Randomly cut springs in a harmonic four-dimensional hypercubic lattice: the zero-point energy

Atoms of mass 1 on the infinite four-dimensional hypercubic lattice have one displacement x each. A site has 8 neighbours. A bond costs ½K(x_i − x_j)², with K = 1. Independently, with probability 1/4, each bond is removed.
Bound the quantum ground-state energy per atom, e, with ħ = 1.

Bounds and ranges, including those in percent, are rounded outwards (lower ends down, upper ends up). Gaps and other percentages come from the printed bounds.

Let ξ = 1 or 0 be the factor on a bond's stiffness, so that ξ_k = ⟨ξᵏ⟩ = 3/4 for every k ≥ 1. With D the force-constant matrix in mass-weighted coordinates, e = ½ tr √D per atom. This is 1.38865 to 1.38886 if every ξ = 1, and 0 if every ξ = 0. It is jointly concave in the ξ's and, as a trace norm, jointly convex in their square roots. By Jensen's inequality, the uniform crystal with ξ = 3/4 gives e ≤ 1.203, and that with ξ = 9/16 = ⟨√ξ⟩² gives e ≥ 1.041. The latter is also the energy of two pure domains, up to rounding.

At most μ₀ = 1 mode per atom can have ω > 0. The moments μ_k = tr Dᵏ per atom are sums over closed walks on the springs. Staying on one has the weight K(1/m_i + 1/m_j), and stepping to another at the same atom ±K/m. Using one bond j times brings a factor ξ_j:
μ₁ = 8ξ₁ = 6
μ₂ = 16ξ₂ + 56ξ₁² = 87/2
μ₃ = 32ξ₃ + 336ξ₁ξ₂ + 336ξ₁³ = 1419/4
μ₄ = 64ξ₄ + 896ξ₁ξ₃ + 504ξ₂² + 4144ξ₁²ξ₂ + 1728ξ₁⁴ = 6261/2
μ₅ = 128ξ₅ + 2240ξ₁ξ₄ + 2800ξ₂ξ₃ + 14000ξ₁²ξ₃ + 15680ξ₁ξ₂² + 37440ξ₁³ξ₂ + 8160ξ₁⁵ = 935517/32

Now 2e sums ω over the modes, and μ_k sums ω²ᵏ. By Hölder's inequality, e ≤ ½√(μ₀μ₁) ≤ 1.2248 and e ≥ ½√(μ₁³/μ₂) ≥ 1.1141. Polynomials that are nonnegative for ω ≥ 0 and have no odd power beyond ω, summed over the modes, do better:
(ω − 2)²(ω − 3)²(ω² + 10ω + 31) = ω⁶ − 32ω⁴ + 583ω² − 1500ω + 1116 ≥ 0, so 3000e ≤ 1116μ₀ + 583μ₁ − 32μ₂ + μ₃, or e ≤ 1.1923.
ω(ω − 2)²(ω − 3)²(31ω³ + 310ω² + 1111ω + 1500) = 31ω⁸ − 842ω⁶ + 8623ω⁴ − 50004ω² + 54000ω ≥ 0, so 108000e ≥ 50004μ₁ − 8623μ₂ + 842μ₃ − 31μ₄, or e ≥ 1.1720.

Such polynomials with n double roots need the moments up to μ_2n, and the best roots are Gauss nodes. The moments are exact, from an expansion in the fluctuations of ξ with the listed number of terms.
n | μ_2n/μ_(2n−1) | terms | e ≥ | e ≤ | gap/upper bound | seconds from n − 1 to n
2 | 8.82 | 477 | 1.1740 | 1.1921 | 1.5% | 0.005
3 | 9.75 | 8501 | 1.1844 | 1.1892 | 0.40% | 0.03
4 | 10.4 | 148091 | 1.18704 | 1.18862 | 0.13% | 0.7
5 | 10.8 | 2553555 | 1.18782 | 1.18847 | 0.055% | 19
In all, 1.18782 ≤ e ≤ 1.18847.

The random mixture lies 14.03% to 14.12% above two pure domains. At other probabilities, with n = 4:
probability | μ₁ | μ₂ | e ≥ | e ≤ | excess over domains
0.1 | 7.2 | 59.76 | 1.31143 | 1.31257 | 4.9% to 5.1%
0.5 | 4 | 22 | 0.9405 | 0.9459 | 35.4% to 36.3%
0.75 | 2 | 7.5 | 0.5873 | 0.6134 | 69.1% to 76.7%
0.9 | 0.8 | 2.16 | 0.26665 | 0.26865 | 91.9% to 93.5%